Enclosing the natural occupation numbers of BeAl⁺

BeAl⁺ has a bond of 2.84 Å, with z pointing from Be to Al. Ĥ is the Coulomb Hamiltonian of 4 electrons in all 16 6-31G orbitals outside a frozen core of 12 electrons, where Hartree–Fock (RHF) fills 5σ² 6σ². Its rounded integrals define a finite-basis problem, not the continuum one. Energies are in mEh, with totals counted from E(RHF) = −256.232 Eh. The Fock levels are 5σ −640 (77% on Al), 6σ −485 (61% on Be), 7σ −173, 2π −173, 3π −87 (82% on Be), 8σ −25, 9σ 55, 4π 133, 10σ 141, 11σ 265, 5π 280 and 12σ 399. Percentages are uncertified weights of orbitals on atoms and, below, of vectors in excitations i → a of the RHF determinant (only the largest are listed).

ψ is the lowest of 1568 ¹A₁ states (in C₂v), and n₁ ≥ … ≥ n₁₆ are the eigenvalues of its spin-summed one-electron density matrix. Given sharp floors L under its energy and β under the next level, bound them from the energies E and occupations of trial states φ: Ritz vectors in the Hartree–Fock determinant's Krylov spaces. Bounds are rounded outwards. Widths are taken from the printed bounds; other table entries, intermediate steps and diagnostics use unrounded values.

As an exception, sums of occupations come from their rounded bounds. The margin (±) from Weyl's inequality is rounded up.

The second ¹A₁ level (80% 6σ → 7σ), rounded down, is β = 93. A verified Cholesky factorization of Ĥ − β plus a rank-one term proves that only ψ lies below it (this step needs the whole matrix, and is not timed below). A converged Temple bound gives L ≈ −77.7831. By Eckart, the angle between φ and ψ has sin²θ ≤ (E − L)/(β − L). Half of any orbital's occupation is a probability, sin²α, and no measurement separates two states by more than their angle, so α moves by at most θ. By min–max this holds for each n_k.

Krylov 4 lies 1.9511 above L, so θ ≤ arcsin √(1.9511/170.783) ≈ 0.1071. Its n₃ = 0.0641 has α = 0.1800, so ψ's lies between 2 sin²(0.1800 − θ) and 2 sin²(0.1800 + θ), in [0.010, 0.161]. Its n₂ = 1.8380 has α = 1.2822, so ψ's lies between 2 sin²(1.2822 − θ) and 2 sin²(1.2822 + θ), in [1.702, 1.935]. Weyl's inequality with the trace distance gives only n₃ = 0.0641 ± 0.214, which does not even prove it positive. The last column divides by the uncertified true n₃ = 0.0896.
φ | dimension | ms to find φ | E − L | θ ≤ | true θ (uncertified) | n₂ of φ | of ψ | n₃ of φ | of ψ | width/n₃
RHF | 1 | <0.1 | 77.8 | 0.741 | 0.40 | 2 | [1.089, 2] | 0 | [0, 0.911] | 10
Krylov 2 | 2 | 3 | 16.3 | 0.314 | 0.20 | 1.9181 | [1.510, 2] | 0.0326 | [0, 0.366] | 4.1
Krylov 4 | 4 | 6 | 1.95 | 0.108 | 0.087 | 1.8380 | [1.702, 1.935] | 0.0641 | [0.010, 0.161] | 1.7
Krylov 6 | 6 | 9 | 0.510 | 0.0547 | 0.045 | 1.8132 | [1.744, 1.872] | 0.0782 | [0.041, 0.126] | 0.95
Krylov 8 | 8 | 12 | 0.0975 | 0.0239 | 0.018 | 1.8043 | [1.775, 1.832] | 0.0873 | [0.068, 0.108] | 0.45
Krylov 12 | 12 | 18 | 0.00212 | 0.00353 | 0.0026 | 1.8048 | [1.8006, 1.8090] | 0.0899 | [0.0870, 0.0929] | 0.066
Krylov 16 | 16 | 24 | 5.79×10⁻⁵ | 0.000583 | 0.00038 | 1.8051 | [1.8044, 1.8058] | 0.0897 | [0.08917, 0.09015] | 0.011

With Krylov 16's θ ≤ 0.000583, the largest occupations are:
occupation | φ's natural orbital | in φ | α | in ψ
n₁ | 100% 5σ | 1.89726 | 1.34216 | [1.8967, 1.8978]
n₂ | 100% 6σ | 1.80509 | 1.25331 | [1.8044, 1.8058]
n₃ | 92% 7σ | 0.08966 | 0.21335 | [0.08917, 0.09015]
n₄, n₅ | 68% 2π | 0.05306 | 0.16362 | [0.05269, 0.05344]
n₆, n₇ | 67% 3π | 0.03810 | 0.13847 | [0.03778, 0.03843]
n₈ | 62% 8σ | 0.02021 | 0.10070 | [0.01998, 0.02045]
n₉ | 69% 9σ | 0.00259 | 0.03603 | [0.00251, 0.00268]
n₁₀ | 28% 9σ | 0.00184 | 0.03035 | [0.00177, 0.00192]
n₁₁ | 37% 12σ | 0.00050 | 0.01579 | [0.000462, 0.000536]
n₁₂, n₁₃ | 74% 5π | 0.00012 | 0.00782 | [0.000104, 0.000142]
n₁₄, n₁₅ | 66% 4π | 0.00010 | 0.00708 | [0.000084, 0.000118]

The weak occupations, from n₃ on and including those not shown, add up to [0.2952, 0.3001], while 4 less the others gives [0.2964, 0.2989]. Between 0.02 and 1.98, a common rule for choosing active orbitals, lie n₁ to n₇, and n₈ remains undecided. Lowering L by 0.1 would widen n₃ to [0.070, 0.111], by 1 to [0.037, 0.164] and by 10 to [0, 0.380].

Varying Be–Al, with new orbitals, Krylov 16 gives:
Be–Al | E − L | β − L | θ ≤ | n₂ of φ | of ψ | n₃ of φ | of ψ
2.50 Å | 9.99×10⁻⁵ | 160 | 0.000791 | 1.7834 (6σ) | [1.7823, 1.7844] | 0.1109 (7σ) | [0.1101, 0.1117]
2.84 Å | 5.79×10⁻⁵ | 171 | 0.000583 | 1.8051 (6σ) | [1.8044, 1.8058] | 0.0897 (7σ) | [0.08917, 0.09015]
3.30 Å | 8.05×10⁻⁵ | 160 | 0.000709 | 1.8167 (6σ) | [1.8158, 1.8176] | 0.0743 (7σ) | [0.0737, 0.0749]
3.80 Å | 7.35×10⁻⁵ | 149 | 0.000704 | 1.8160 (6σ) | [1.8151, 1.8169] | 0.0689 (7σ) | [0.0684, 0.0695]
4.50 Å | 4.44×10⁻⁵ | 140 | 0.000563 | 1.8097 (6σ) | [1.8090, 1.8105] | 0.0672 (8σ) | [0.06682, 0.06764]

So n₃ falls at each step from 2.50 Å to 4.50 Å.